Hydrogen in a hard sphere with a cubic field and a square-planar field

In atomic units and without spin, H = ½p² − 1/r + 0.2(x⁴ + y⁴ + z⁴ − 3x²y² − 3y²z² − 3z²x²) + 0.5(x⁴ − 6x²y² + y⁴) in the continuum ball r < 2, with ψ = 0 at its wall. Enclose E, the lowest level with L_z ≡ 0 mod 4, even parity in y and odd parity in z. Levels are counted within that sector.

Bounds are rounded outwards (lower ones and floors down, upper ones up). Gaps come from the printed numbers.

Split off U = 0.2(x⁴ + y⁴ + z⁴ − 3x²y² − 3y²z² − 3z²x²) + 0.5(x⁴ − 6x²y² + y⁴), which is at least −32/15 − 8 = −152/15 in the ball. The rest separates, and local energies bound its first levels:
level | orbital (m) | at least | with U = −152/15
1 | 2p (0) | 1.576 | −8.558
2 | 4f (0) | 5.342 | −4.792
3 | 3p (0) | 6.269 | −3.865
4 | 6h (0) | 10.245 | 0.111
5 | 6h (4) | 10.245 | 0.111
6 | 5f (0) | 12.631 | 2.497
7 | 4p (0) | 13.510 | 3.376
8 | 8k (0) | 16.326 | 6.192
9 | 8k (4) | 16.326 | 6.192
10 | 7h (0) | 20.185 | 10.051

Try f = r(2 − r)Y(1, 0), where Y(ℓ, m) are normalized spherical harmonics with Condon–Shortley signs, taken real and going as cos mφ.
  (x⁴ + y⁴ + z⁴ − 3x²y² − 3y²z² − 3z²x²)Y(1, 0) = r⁴[(4√21/63)Y(3, 0) + (√1155/231)Y(5, 4) + (5√33/99)Y(5, 0)], and ⟨r⁴⟩ = 112/33.
  (x⁴ − 6x²y² + y⁴)Y(1, 0) = r⁴[(8√1155/1155)Y(5, 4)], and ⟨r⁴⟩ = 112/33.
With ⟨½p²⟩ = 21/8 and ⟨1/r⟩ = 7/8, E ≤ 2.625 − 0.875 ≤ 1.750, and the variance is 2.747. Temple's bound E ≥ ⟨H⟩ − variance/(ρ − ⟨H⟩) needs a floor ρ under level 2 but above ⟨H⟩, and −4.792 is too low.

To raise it, replace U by sU − (152/15)(1 − s), so that every level rises with s. A floor ρ for one level then stays valid at larger s. There, each negative root of (H − ρ)v = μ(H − ρ)²v in a basis gives a floor ρ + 1/μ for one of the levels below (Lehmann). With 100 polynomials, and each s chosen beforehand from their Ritz values:
s | floor used | new floors, from level 1 | seconds, given the matrices
0.3 | 10.051 for level 10 | −5.522, −1.731, −0.829, 2.930, 3.348, 5.578, 6.420, 8.948, 9.501 | 0.004
0.35 | 9.501 for level 9 | −5.017, −1.226, −0.324, 3.398, 3.884, 6.092, 6.928, 9.404 | 0.004
0.55 | 9.404 for level 8 | −2.999, 0.777, 1.698, 5.266, 6.017, 8.147, 8.962 | 0.005
0.6 | 8.962 for level 7 | −2.495, 1.273, 2.204, 5.732, 6.548, 8.660 | 0.004
0.75 | 8.660 for level 6 | −0.985, 2.751, 3.722, 7.129, 8.134 | 0.004
0.85 | 8.134 for level 5 | 0.020, 3.727, 4.735, 8.048 | 0.005
1 | 8.048 for level 4 | 1.526, 5.177, 6.257 | 0.004
With ρ = 5.177 as the floor for level 2, the single function f gives E ≥ 1.7500 − 2.747/3.427 ≥ 0.94. Three orthogonal functions, each normalized, do better:
function | row of H | row of H² | coefficient
r(2 − r)Y(1, 0) | 1.7500, 0.9682, 0.6529 | 5.8092, 15.5607, 10.3073 | 50
r(2 − r)(r − 5/4)Y(1, 0) | 0.9682, 7.0500, 0.7586 | 15.5607, 85.0974, 20.1869 | −10
r⁵(2 − r)Y(5, 4) | 0.6529, 0.7586, 12.2688 | 10.3073, 20.1869, 265.3706 | −1
That mixture has ⟨H⟩ ≈ 4073.9508/2601 ≈ 1.5663, ⟨H²⟩ ≈ 7110.4186/2601 ≈ 2.7337 and variance 0.280, so 1.488 ≤ E ≤ 1.567.

Lehmann's lower bound is Temple's for the best mixture. Here it and Ritz's upper bound use polynomials in r, x, y and z that vanish at the wall, and Δ ≈ 3.65 is the distance to level 2.
degree | functions | Lehmann from 5.177 | Ritz | gap/Δ | seconds, given the matrices
2 | 1 | 0.94 | 1.76 | 0.22 | 0.003
3 | 2 | 1.47 | 1.58 | 0.030 | 0.003
4 | 4 | 1.478 | 1.569 | 0.025 | 0.003
5 | 6 | 1.505 | 1.567 | 0.017 | 0.004
6 | 10 | 1.512 | 1.534 | 0.0060 | 0.004
8 | 20 | 1.5249 | 1.5265 | 4.4e-4 | 0.003
10 | 35 | 1.52605 | 1.52621 | 4.4e-5 | 0.004
12 | 56 | 1.526099 | 1.526112 | 3.6e-6 | 0.006
15 | 100 | 1.52610964 | 1.52611036 | 2.0e-7 | 0.008
The first floor, −4.792, is below E itself.

The best function has ⟨x⁴ + y⁴ + z⁴ − 3x²y² − 3y²z² − 3z²x²⟩ ≈ −0.234 (f has 0) and ⟨x⁴ − 6x²y² + y⁴⟩ ≈ −0.125 (f has 0), and its largest weights are 0.9911 on Y(1, 0), 0.0045 on Y(5, 4), 0.0041 on Y(3, 0), 2.5e-4 on Y(5, 0) and 1.6e-5 on Y(9, 8) (uncertified).

Scaling the applied fields:
factor | steps in s | level 2's floor before | after | lower | upper
0.1 | 1 | 4.328 | 5.149 | 1.57557 | 1.57558
0.3 | 1 | 2.302 | 5.362 | 1.57198 | 1.57199
0.7 | 4 | −1.752 | 5.300 | 1.55279 | 1.55280
1 | 7 | −4.792 | 5.177 | 1.52610 | 1.52612
1.3 | 9 | −7.832 | 4.985 | 1.48621 | 1.48623